7 + 2 unequal charges on the sphere S² with the inverse-cube repulsion 1/r³

9 classical particles lie on the unit sphere in ℝ³: 7 of kind A with charge q = 1 and 2 of kind B with charge q = 4. A pair at chord distance r has the energy qq′ times 1/r³. Enclose the lowest total energy E₀.

Bounds are rounded outwards (lower ones down, upper ones up). Unless stated otherwise, gaps come from the printed bounds.

With t = x·y = 1 − r²/2, two unit charges have f(t) = 1/(2 − 2t)^(3/2). The zonal polynomials of S² are P₁ = t, P₂ = (3t² − 1)/2, P₃ = (5t³ − 3t)/2, P₄ = (35t⁴ − 30t² + 3)/8, … By the addition theorem, Σ_ij z_i z_j P_k(t_ij) ≥ 0 for any weights z.

First take z = q. Then any h = Σ c_k P_k ≤ f with c₁, c₂, … ≥ 0 gives E₀ ≥ [225c₀ − 39h(1)]/2, as Σq = 15 and Σq² = 39. That is the Delsarte–Yudin problem for M = 75/13 ≈ 5.769 equal particles. If their low multipoles vanished, a particle's partners would have Σ t^j = M⟨t^j⟩ − 1, with the uniform average ⟨t^j⟩, that is −1, 0.9231, −1, … The best h of degree m touches f at the nodes t of their Gauss or Radau rule, with weights w, and proves 19.5 Σ w f. The table uses the unrounded t and w.
m | t (w) | f(t) | lower bound
1 | −0.210 (4.77) | 0.2657 | 24.71
2 | −1 (0.92), −0.020 (3.85) | 0.1250, 0.3430 | 27.98

A single h touches f at the same t for all pairs, whatever their charges. Instead give pairs of the kinds a and b their own h_ab = c_ab + Σ G_k[a, b] P_k ≤ f. If the matrices G_k are positive semidefinite, each multipole term T_k = ½ Σ_ij q_i q_j G_k[a_i, a_j] P_k(t_ij) is nonnegative, and E is a constant plus Σ_pairs qq′(f − h_ab) + Σ T_k. A certificate of degree 3, checked in interval arithmetic, is
h_AA = 0.69259 + 1.1744 P₁ + 0.9059 P₂ + 0.3952 P₃
h_AB = 0.53719 + 0.6909 P₁ + 0.3685 P₂ + 0.0949 P₃
h_BB = 0.40438 + 0.4065 P₁ + 0.1499 P₂ + 0.0228 P₃
The G_k pass an exact positivity test, with determinants 5.1×10⁻⁵, 2.2×10⁻⁶, 4.6×10⁻⁶. The constant is qq′c_ab for each pair, less ½q² Σ_k G_k[a, a] for each particle:
E₀ ≥ 21 × 0.69259 + 56 × 0.53719 + 16 × 0.40438 − 3.5 × 2.4755 − 16 × 0.5792 = 33.16566.

Semidefinite programs give the best certificates. The middle columns are the dual optimum's nearest shell with at least 0.05 partners, as t (partners), and are uncertified.
degree | A around A | A around B | B around B | lower bound | seconds
1 | 0.002 (6) | −0.2 (7) | −0.444 (1) | 25.75 | 0.09
2 | 0.296 (3.86) | 0.003 (6.98) | −1 (1) | 30.86 | 0.1
3 | 0.457 (3.05) | 0.056 (6.01) | −0.581 (0.47) | 33.169 | 0.2
4 | 0.453 (2.97) | 0.122 (5.08) | −0.345 (0.46) | 33.656 | 0.2
7 | 0.449 (2.95) | 0.131 (5.06) | −0.309 (0.34) | 33.694 | 0.3
14 | 0.45 (2.96) | 0.131 (5.03) | −0.297 (0.36) | 33.699 | 0.7

The best of 800 numerical descents (point group C2v) has its nearest pairs in these ranges (up to four in a row).
pairs | t (partners) | energy of all such pairs
A around A | 0.52 (1.14), 0.46 (1.14), 0.29 to 0.26 (1.14), −0.22 (0.57) | 11.932
A around B | 0.16 to 0.13 (4), −0.61 (1), −0.8 (2) | 18.107
B around B | −0.25 (1) | 4.033
So 33.699 ≤ E₀ ≤ 34.072. Relative to the upper bound, the gap is 18% with a single h of degree 2, and with matrices 24% at degree 1, 9.4% at 2, 2.7% at 3, 1.2% at 4, 1.1% at 7 and 1.1% at 14.

From unrounded values, the last gap comes from f − h on AA pairs (44%), T₄ (16%), T₇ (12%), T₃ (10%) and other terms, each no larger (18% in all). In the degree-14 certificate, the top eigenvectors of G₁, G₂, …, times the charges, weight a B 2.25, 1.47, 0.66, −0.6, −2.2 times as much as an A, against the charge ratio 4.